10 repelling beads joined by 9 springs into a tree

Classical beads a to j move in a plane. Each of the springs ab, bc, bi, bj, cd, cf, ch, de, fg has the energy r²/2, and each of the 45 pairs of beads adds −ln r, r being their distance. Springs can cross. Enclose the lowest energy E₀.

Bounds are rounded outwards (lower ones down, upper ones up), the best c down, and energies in other dimensions up. Unless stated otherwise, gaps come from the printed bounds, and shares of the gap are rounded so that they add up.

For any w > 0, −ln r ≥ m(w) − wr²/2 with m = (1 + ln w)/2, and equality at w = 1/r². Giving each pair a weight w leaves Σ m(w) plus a quadratic form in the positions, with the matrix Ω = L − L(w), where L is the springs' graph Laplacian and L(w) that of the weights. So Ω ⪰ 0 proves E₀ ≥ Σ m(w).

Equal weights. The degrees are 1, 4, 4, 2, 1, 2, 1, 1, 1, 1, and det(λ − L) = λ(λ − 1)²(λ² − 3λ + 1)(λ⁵ − 13λ⁴ + 57λ³ − 98λ² + 60λ − 10). Its lowest nonzero root, 0.26417, must cover the eigenvalue 10w of L(w), so w = 0.02641 (rounded down) and E₀ ≥ −59.27.

Paths. There are 9, 14, 15, 7 pairs at graph distances D = 1, 2, 3, 4. Try w = c/D². By Cauchy–Schwarz a pair's r² is at most D times the sum of r² along a shortest path, so it loads each spring there by c/D, shared equally among such paths. The loads, divided by c, are
bc: 1 + 6/2 + 11/3 + 6/4 = 9.1667
cd cf: 1 + 4/2 + 7/3 + 4/4 = 6.3333
ch: 1 + 3/2 + 5/3 = 4.1667
ab bi bj: 1 + 3/2 + 3/3 + 2/4 = 4
de fg: 1 + 1/2 + 3/3 + 4/4 = 3.5
Loads up to 1 keep Ω ⪰ 0, so c ≈ 0.1091. The unrounded c gives m ≈ −0.6078, −1.3009, −1.7064, −1.9941 and E₀ ≥ −63.24. Testing Ω directly allows c = 0.185, for −51.36.

Free weights. E is convex in the Gram matrix of the beads, so its minimum in 9 dimensions is easy to find, and its unrounded distances give the best w, here rounded down.
pairs | D | r | w | m | r in 2D
ab bi bj | 1 | 1.812 | 0.304 | −0.0954 | 1.70–1.96
bc | 1 | 3.605 | 0.0769 | −0.7826 | 3.68
cd cf | 1 | 2.623 | 0.145 | −0.4655 | 2.55–2.73
ch | 1 | 1.553 | 0.414 | 0.0591 | 1.32
de fg | 1 | 1.731 | 0.333 | −0.0498 | 1.72–1.75
ac ci cj | 2 | 5.003 | 0.0399 | −1.1107 | 4.76–5.63
ai aj ij | 2 | 2.329 | 0.184 | −0.3464 | 1.84–2.96
bd bf | 2 | 5.622 | 0.0316 | −1.2273 | 5.46–6.19
bh | 2 | 4.308 | 0.0538 | −0.9612 | 3.84
ce cg | 2 | 4.353 | 0.0527 | −0.9716 | 4.27–4.49
df | 2 | 3.955 | 0.0639 | −0.8752 | 3.70
dh fh | 2 | 3.092 | 0.104 | −0.6317 | 2.43–3.77
ad af di dj fi fj | 3 | 6.899 | 0.021 | −1.4316 | 5.90–8.12
ah hi hj | 3 | 5.625 | 0.0316 | −1.2273 | 4.49–5.72
be bg | 3 | 7.183 | 0.0193 | −1.4738 | 6.95–7.87
dg ef | 3 | 5.372 | 0.0346 | −1.1820 | 5.00–5.13
eh gh | 3 | 4.656 | 0.0461 | −1.0385 | 4.04–5.47
ae ag ei ej gi gj | 4 | 8.383 | 0.0142 | −1.6273 | 7.11–9.77
eg | 4 | 6.540 | 0.0233 | −1.3797 | 6.13
Ω has the diagonal 0.186, 2.856, 2.994, 1.225, 0.448, 1.225, 0.448, 0.137, 0.186, 0.186, and exact elimination finds only the positive pivots 0.186, 0.253, 0.614, 0.731, 0.005, 0.09, 0.0009, 0.0006, 0.001. So E₀ ≥ −44.72. Weights of 14 digits (<0.01 s) give −44.68, and with the best of 150 descents in 2D,
−44.68 ≤ E₀ ≤ −44.08.

Relative to the spring energy, which the virial theorem fixes at 22.5, the gap is 68% with equal weights, 85% with paths, 32% with the best c and 2.7% with free weights. The relaxed optimum spans 5 dimensions (numerically), with Σx² = 95.7, 29.2, 3.69, 2.71, 2.71 along its principal axes. The trial has Σx² = 106, 31.1. Of the gap, from unrounded values, 1.0% is the quadratic form Ω, and the tangents lose 99.0%, led by the rows of ai (27.7%), dh (16.1%) and ad (10.4%). The best energies found in 1D (−37.31) and in 3D (−44.64) obey the same bound.